The best order of 6 unequal ions in a linear harmonic trap

6 classical particles move on the x axis: 2 of kind A (charge q = 1, trap energy 1.5x²), 3 of kind B (charge q = 3, trap energy 2x²) and 1 of kind C (charge q = 4, trap energy 2x²). A pair at distance r adds qq′/r. Find the order in the ground state, and enclose its energy E₀.

Bounds, including the cost of other orders, are rounded outwards (lower ones down, upper ones up), and the closest rival's energy down and its slack up. Percentages come from the printed bounds.

Clusters first. Write each trap energy as kx²/2. The k total 22, so Lagrange's identity bounds the trap energy below by Σ_pairs kk′r²/44, and each pair can be minimized alone.
pair | number | energy | best r | minimum
AA | 1 | (9/44)r² + 1/r | 1.347 | 1.1135
AB | 6 | (3/11)r² + 3/r | 1.765 | 2.5493
AC | 2 | (3/11)r² + 4/r | 1.943 | 3.0883
BB | 3 | (4/11)r² + 9/r | 2.313 | 5.8365
BC | 3 | (4/11)r² + 12/r | 2.546 | 7.0704
So E₀ ≥ 61.30. The sum of a triple's three such pair energies has the minimum (certified as below) AAB 6.697 (×3), AAC 7.776 (×1), BAB 11.417 (×6), BAC 13.145 (×6), BBB 19.536 (×1), BBC 22.012 (×3). Each pair lies in 4 triples, and dividing the total by 4 gives E₀ ≥ 65.20. The 15 clusters of 4, divided by 6, give 69.37. The 6 clusters of 5, divided by 4, give 73.10.

In a fixed order each pair energy is convex in x′ − x, so it lies above its tangent at trial positions, a constant force qq′/r². The particles then decouple. With G the net force on one from the others, minimizing kx²/2 − Gx gives E ≥ E_trial − Σ (kx − G)²/(2k) for that whole order. Take BBAABC at −2.24, −1.04, −0.27, 0.21, 0.97, 2.35. For each later particle, a row gives the distance, the pair energy and the force on that particle.
B₁ | 1.2, 7.5, 6.25 | 1.97, 1.523, 0.773 | 2.45, 1.224, 0.5 | 3.21, 2.804, 0.873 | 4.59, 2.614, 0.57
B₂ | 0.77, 3.896, 5.06 | 1.25, 2.4, 1.92 | 2.01, 4.478, 2.228 | 3.39, 3.54, 1.044
A₃ | 0.48, 2.083, 4.34 | 1.24, 2.419, 1.951 | 2.62, 1.527, 0.583
A₄ | 0.76, 3.947, 5.194 | 2.14, 1.869, 0.873
B₅ | 1.38, 8.696, 6.301
particle | G | kx | slack
B₁ | −8.966 | −8.96 | 4.5×10⁻⁶
B₂ | −4.002 | −4.16 | 0.0031
A₃ | −1.041 | −0.81 | 0.0089
A₄ | 0.693 | 0.63 | 0.00066
B₅ | 3.945 | 3.88 | 0.00053
C₆ | 9.371 | 9.4 | 0.00011
The rows' pair energies sum to 15.665 + 14.314 + 6.029 + 5.816 + 8.696, and the trap adds 25.301. The minimum for BBAABC is therefore in [75.807, 75.822].

trial for BBAABC | lower | upper | gap/E₀
equal spacing 0.9 from −2.25, matched to the equilibrium | 28 | 81 | 70%
equilibrium rounded to 0.1 | 74.8 | 76.0 | 1.6%
equilibrium rounded to 0.01 | 75.807 | 75.822 | 0.020%
equilibrium rounded to 0.001 | 75.820384 | 75.820401 | 2.2×10⁻⁵%
Measured from the final upper bound, the cluster bounds leave 19%, 14%, 8.5% and 3.6%.

The closest rival, BBABAC, taken at −2.28, −1.08, −0.3, 0.43, 1.17, 2.27, has the unbalanced forces 0.048, 0.03, −0.102, 0.059, −0.03, 0.025, so it can't go below its energy less its slack, 76.716 − 0.003 = 76.713. Certifying all 30 orders (up to reflection) at their equilibria, in interval arithmetic, took 0.05 s. The table has the lowest 14 and the highest two.
rank | order | spacings | E, at least
1 | BBAABC | 1.20, 0.76, 0.48, 0.76, 1.38 | 75.820398
2 | BBABAC | 1.20, 0.78, 0.73, 0.74, 1.10 | 76.716
3 | BABABC | 0.94, 0.73, 0.73, 0.78, 1.37 | 76.87
4 | BBBAAC | 1.19, 1.05, 0.71, 0.51, 1.09 | 77.10
5 | BAABBC | 0.93, 0.50, 0.70, 1.05, 1.37 | 77.40
6 | BBAACB | 1.20, 0.76, 0.49, 0.86, 1.30 | 77.81
7 | BABBAC | 0.94, 0.72, 1.02, 0.74, 1.10 | 77.95
8 | BABACB | 0.94, 0.72, 0.74, 0.88, 1.29 | 78.93
9 | BACABB | 0.94, 0.81, 0.83, 0.78, 1.19 | 79.38
10 | BAABCB | 0.93, 0.50, 0.70, 1.16, 1.28 | 79.55
11 | ABBABC | 0.76, 1.05, 0.73, 0.78, 1.37 | 80.02
12 | BAACBB | 0.93, 0.50, 0.78, 1.15, 1.19 | 80.07
13 | ABABBC | 0.76, 0.79, 0.71, 1.05, 1.37 | 80.37
14 | BABCAB | 0.93, 0.72, 1.12, 0.80, 0.94 | 80.74
29 | ABBBCA | 0.74, 1.04, 1.02, 1.18, 0.81 | 86.14
30 | ABBCBA | 0.74, 1.04, 1.12, 1.13, 0.74 | 87.44
The first equilibrium's energy is at most 75.820399. So 75.820398 ≤ E₀ ≤ 75.820399, and the ground state is BBAABC. Any inequivalent order costs at least 0.89 more, about 1.2% of E₀.